A particle in a wavy disc with the harmonics 1 and 5

A hard wall follows (ρ cos t, ρ sin t), with ρ = 1 + 0.3 cos t − 0.1 cos 5t. Bound the lowest eigenvalue λ of the continuum −∇² inside.

Bounds, including those on the sums u and v, are rounded outwards (lower ones down, upper ones up). Percentages come from the printed bounds.

The area is 1.05π, so Faber–Krahn gives λ ≥ 5.507. In polar coordinates, these two sums solve −∇²ψ = k²ψ exactly, for k = 2.28 and 2.51:

u = J₀(2.28r) + 0.63 J₁(2.28r) cos θ + 0.08 J₂(2.28r) cos 2θ + 0.06 J₃(2.28r) cos 3θ + 0.02 J₄(2.28r) cos 4θ − 5.4 J₅(2.28r) cos 5θ
v = J₀(2.51r) + 0.99 J₁(2.51r) cos θ − 0.11 J₂(2.51r) cos 2θ + 0.58 J₃(2.51r) cos 3θ − 0.84 J₄(2.51r) cos 4θ − 2.1 J₅(2.51r) cos 5θ

Along the part of the wall that symmetry doesn't repeat, with each term rounded to four decimals and left out if that gives zero:

t | r | u on the wall | v on the wall
0° | 1.200 | −0.1581 + 0.2712 + 0.0378 + 0.0156 + 0.0020 − 0.1567 = 0.0118 | −0.2641 + 0.3312 − 0.0535 + 0.1805 − 0.1123 − 0.0919 = −0.0101
15° | 1.264 | −0.2174 + 0.2324 + 0.0334 + 0.0122 + 0.0012 − 0.0507 = 0.0111 | −0.3128 + 0.2605 − 0.0462 + 0.1389 − 0.0654 − 0.0295 = −0.0545
30° | 1.346 | −0.2828 + 0.1706 + 0.0195 − 0.0014 + 0.2216 = 0.1275 | −0.3605 + 0.1610 − 0.0259 + 0.0782 + 0.1275 = −0.0197
45° | 1.283 | −0.2335 + 0.1633 − 0.0125 − 0.0024 + 0.1476 = 0.0625 | −0.3253 + 0.1773 − 0.1420 + 0.1366 + 0.0857 = −0.0677
60° | 1.100 | −0.0524 + 0.1560 − 0.0179 − 0.0131 − 0.0007 − 0.0534 = 0.0185 | −0.1688 + 0.2091 + 0.0261 − 0.1540 + 0.0429 − 0.0317 = −0.0764
75° | 0.981 | 0.0900 + 0.0898 − 0.0279 − 0.0072 + 0.0005 − 0.0615 = 0.0837 | −0.0295 + 0.1297 + 0.0420 − 0.0860 − 0.0295 − 0.0370 = −0.0103
90° | 1.000 | 0.0664 − 0.0328 + 0.0011 = 0.0347 | −0.0533 + 0.0492 − 0.0628 = −0.0669
105° | 1.019 | 0.0431 − 0.0873 − 0.0290 + 0.0078 + 0.0006 + 0.0731 = 0.0083 | −0.0766 − 0.1236 + 0.0432 + 0.0932 − 0.0334 + 0.0438 = −0.0534
120° | 0.900 | 0.1940 − 0.1804 − 0.0146 + 0.0082 − 0.0004 + 0.0214 = 0.0282 | 0.0778 − 0.2707 + 0.0224 + 0.1002 + 0.0219 + 0.0130 = −0.0354
135° | 0.717 | 0.4353 − 0.2553 + 0.0033 − 0.0003 − 0.0104 = 0.1726 | 0.3399 − 0.4071 + 0.0405 + 0.0195 − 0.0064 = −0.0136
150° | 0.654 | 0.5173 − 0.3036 + 0.0092 − 0.0001 − 0.0082 = 0.2146 | 0.4322 − 0.4918 − 0.0147 + 0.0069 − 0.0050 = −0.0724
165° | 0.736 | 0.4105 − 0.3508 + 0.0191 − 0.0035 + 0.0002 + 0.0043 = 0.0798 | 0.3123 − 0.5564 − 0.0303 − 0.0433 − 0.0107 + 0.0026 = −0.3258
180° | 0.800 | 0.3260 − 0.3665 + 0.0250 − 0.0061 + 0.0005 + 0.0247 = 0.0036 | 0.2193 − 0.5704 − 0.0390 − 0.0755 − 0.0290 + 0.0151 = −0.4795

A fine grid with a bound on the second derivative proves u ≥ 0.0032 and v ≤ −0.0099 on the whole wall. As v(0) = 1, a nodal domain of v lies inside, so λ ≤ 2.51² = 6.3001. If u were negative somewhere inside, that nodal domain would have the level 2.28², and so by Faber–Krahn an area of at least 1.112π. The area 1.05π is too small. So u is positive, and by Barta λ ≥ 2.28² = 5.1984, which falls short of the first bound. Linear programs for the coefficients, which must leave a margin for the gaps in the grid, give:

highest order | lower | upper | gap/upper | time
0 | 3.18 | none found | – | 0.2 s
1 | 4.56 | 7.05 | 35% | 0.4 s
2 | 4.60 | 6.78 | 32% | 0.4 s
4 | 4.88 | 6.31 | 23% | 0.6 s
7 | 5.55 | 6.04 | 8.1% | 0.9 s
11 | 5.65 | 5.92 | 4.6% | 1.3 s
17 | 5.68 | 5.89 | 3.6% | 1.8 s

The best lower bound, 5.68, beats Faber–Krahn by 3.1%.